Ground-state bootstrap of a chain of double wells

On the whole of ℝ⁴, with ħ = 1, H = 0.5p_x² + 0.5p_y² + p_z² + 0.5p_w² + V and
  V = −(x² + y² + z² + w²) + 0.5(x⁴ + y⁴ + z⁴ + w⁴) + 0.5[(x − y)² + (y − z)² + (z − w)²].
Bound the ground energy E₀ on both sides.

Bounds, including derived ones, are rounded outwards (lower ones down, upper ones up). Widths, growth factors and percentages come from the printed numbers.

Expanded, V = 0.5x⁴ + 0.5y⁴ + 0.5z⁴ + 0.5w⁴ − 0.5x² − xy − yz − zw − 0.5w². The ground state is invariant under (x, y, z, w) → (−x, −y, −z, −w). The partial derivatives of V are
  V_x = 2x³ − x − y
  V_y = 2y³ − x − z
  V_z = 2z³ − y − w
  V_w = 2w³ − z − w
Stationarity, ⟨[H, O]⟩ = 0, gives
  O = xp_x: ⟨p_x²⟩ = 2⟨x⁴⟩ − ⟨x²⟩ − ⟨xy⟩
  O = yp_y: ⟨p_y²⟩ = 2⟨y⁴⟩ − ⟨xy⟩ − ⟨yz⟩
  O = zp_z: ⟨p_z²⟩ = ⟨z⁴⟩ − 0.5⟨yz⟩ − 0.5⟨zw⟩
  O = wp_w: ⟨p_w²⟩ = 2⟨w⁴⟩ − ⟨zw⟩ − ⟨w²⟩
  O = xp_y − yp_x: −2⟨x³y⟩ + 2⟨xy³⟩ − ⟨x²⟩ + ⟨xy⟩ − ⟨xz⟩ + ⟨y²⟩ = 0
  O = 2xp_z − zp_x: −2⟨x³z⟩ + 4⟨xz³⟩ − 2⟨xy⟩ + ⟨xz⟩ − 2⟨xw⟩ + ⟨yz⟩ = 0
So E₀ = ⟨ε⟩, with ε = 1.5x⁴ + 1.5y⁴ + 1.5z⁴ + 1.5w⁴ − x² − 2xy − 2yz − 2zw − w².

Every state has ⟨O†O⟩ ≥ 0, and the ground state also has ⟨O†[H, O]⟩ ≥ 0, as O cannot lower its energy. For O = ∂_x + W, with a polynomial W, these are ⟨P⟩ ≥ 0 and ⟨N⟩ ≥ 0, where
  P = xV_x + W² − W_x, N = ½V_xx − 2WV_x + 0.5W_x² + 0.5W_y² + W_z² + 0.5W_w², and likewise in the other variables, with their own ⟨p²⟩ from above as the first term of P.

From below:
  O = ∂_x + 0.9x − 0.5y − 0.1z − 0.1w: P₁ = 2x⁴ − 0.19x² − 1.9xy − 0.18xz − 0.18xw + 0.25y² + 0.1yz + 0.1yw + 0.01z² + 0.02zw + 0.01w² − 0.9
  O = ∂_y − 0.5x + 1.2y − 0.4z − 0.2w: P₂ = 2y⁴ + 0.25x² − 2.2xy + 0.4xz + 0.2xw + 1.44y² − 1.96yz − 0.48yw + 0.16z² + 0.16zw + 0.04w² − 1.2
  O = ∂_z − 0.1x − 0.4y + z − 0.4w: P₃ = z⁴ + 0.01x² + 0.08xy − 0.2xz + 0.08xw + 0.16y² − 1.3yz + 0.32yw + z² − 1.3zw + 0.16w² − 1
  O = ∂_w − 0.1x − 0.2y − 0.4z + 0.8w: P₄ = 2w⁴ + 0.01x² + 0.04xy + 0.08xz − 0.16xw + 0.04y² + 0.16yz − 0.32yw + 0.16z² − 1.64zw − 0.36w² − 0.8
  ε − 0.5P₁ − 0.5P₂ − P₃ − 0.5P₄ = 0.5x⁴ + 0.5y⁴ + 0.5z⁴ + 0.5w⁴ − 1.045x² − 0.05xy + 0.05xz − 0.01xw − 1.025y² + 0.15yz + 0.03yw − 1.165z² + 0.03zw − 1.005w² + 2.45
This is −0.15 plus a sum of squares, whose exact Gram blocks have sizes 10 and 2.
Hence E₀ ≥ −0.15.

From above:
  O = ∂_x + 2.2x − 0.2y − 0.1z: N₅ = −8.8x⁴ + 0.8x³y + 0.4x³z + 7.4x² + 4xy − 0.2xz − 0.4y² − 0.2yz + 1.95
  O = ∂_y − 0.2x + 2.1y − 0.1z − 0.1w: N₆ = 0.8xy³ − 8.4y⁴ + 0.4y³z + 0.4y³w − 0.4x² + 4.2xy − 0.6xz − 0.2xw + 3y² + 4.2yz − 0.2z² − 0.2zw + 2.24
  O = ∂_z − 0.1x − 0.1y + 1.7z − 0.1w: N₇ = 0.4xz³ + 0.4yz³ − 6.8z⁴ + 0.4z³w − 0.2xy − 0.2xw − 0.2y² + 3.4yz − 0.4yw + 3z² + 3.4zw − 0.2w² + 2.905
  O = ∂_w − 0.1y − 0.1z + 2.2w: N₈ = 0.4yw³ + 0.4zw³ − 8.8w⁴ − 0.2yz − 0.2yw − 0.2z² + 4.2zw + 7.4w² + 1.935
  −ε − 0.21N₅ − 0.22N₆ − 0.29N₇ − 0.21N₈ = 0.348x⁴ − 0.168x³y − 0.084x³z − 0.176xy³ − 0.116xz³ + 0.348y⁴ − 0.088y³z − 0.088y³w − 0.116yz³ − 0.084yw³ + 0.472z⁴ − 0.116z³w − 0.084zw³ + 0.348w⁴ − 0.466x² + 0.294xy + 0.174xz + 0.102xw − 0.518y² + 0.174yz + 0.158yw − 0.784z² + 0.176zw − 0.496w² − 2.1511
This is −3.2 plus a sum of squares, whose exact Gram matrix has size 11.
Hence E₀ ≤ 3.2.

Give weight 1 to x, y, z and w and weight 2 to each momentum. Both conditions, for all O up to a total weight, and stationarity, for products of two such O, form a semidefinite program in the moments. Its least and greatest ⟨H⟩ bound E₀, and its duals are checked exactly. The width between the bounds is relative to the zero-point energy, E₀ − min V ≈ 3.82.

constraints | free moments | lower | upper | width | seconds
⟨V⟩ with position moments only | 45 | −2.0001 | none | — | 0.03
weight 2, without ⟨O†[H, O]⟩ ≥ 0 | 39 | 0.33 | none | — | 0.04
weight 2 (19 operators) | 39 | 0.33 | 3.02 | 0.70 | 0.07
weight 3 (55 operators) | 143 | 1.795 | 2.102 | 0.080 | 2

Trial states give E₀ ≤ 2.03 (Hartree product) and E₀ ≤ 1.823 (20 oscillator states a variable).

With constraints left out at weight 3, each bound's distance from the opposite end of the best interval, [1.795, 1.823], grows by the factor in brackets:

restriction | lower | upper
no O above weight 2 mixes variables | 1.770 (×1.9) | 2.15 (×1.2)
no O above weight 2 mixes three variables | 1.794 (×1.0) | 2.102 (×1.0)
⟨O†[H, O]⟩ ≥ 0 only to weight 2, stationarity kept | 0.33 (×53) | 3.02 (×4.0)
⟨O†O⟩ only to weight 2 | 0.33 (×53) | 3.01 (×4.0)
no O of weight 3 acts on y | 1.53 (×10) | 2.23 (×1.4)

The same constraints bound other means. The further columns are uncertified.

mean of | certified at weight 3 | a loose optimum at weight 2, without ⟨O†[H, O]⟩ ≥ 0 | Hartree product state
x² | [0.44, 0.65] | 1.04 | 0.45
y² | [0.39, 0.59] | 0.97 | 0.36
z² | [0.47, 0.63] | 1.05 | 0.46
w² | [0.44, 0.63] | 1.02 | 0.45
xy | [0.10, 0.34] | 0.66 | 0 within 10⁻⁴
zw | [0.09, 0.30] | 0.64 | 0 within 10⁻⁴
yw | [−0.02, 0.25] | 0.52 | 0 within 10⁻⁴
x⁴ | [0.58, 0.89] | 1.07 | 0.52
p_x² | [0.59, 0.81] | 0.44 | 0.59

The covariance of x and y is in [0.10, 0.34], so they are correlated. O = x + 0.74y + 0.27z + 0.56w − 0.12x³ has zero mean, ⟨O[H, O]⟩ ≤ 0.8821 and ⟨O²⟩ ≥ 0.9495, so E₁ − E₀ ≤ 0.930 (diagonalization gives 0.636). A Gaussian with variances 0.41, 0.35, 0.44 and 0.41 gives E₀ ≤ 2.104, above the best upper bound by 7.4% of the zero-point energy.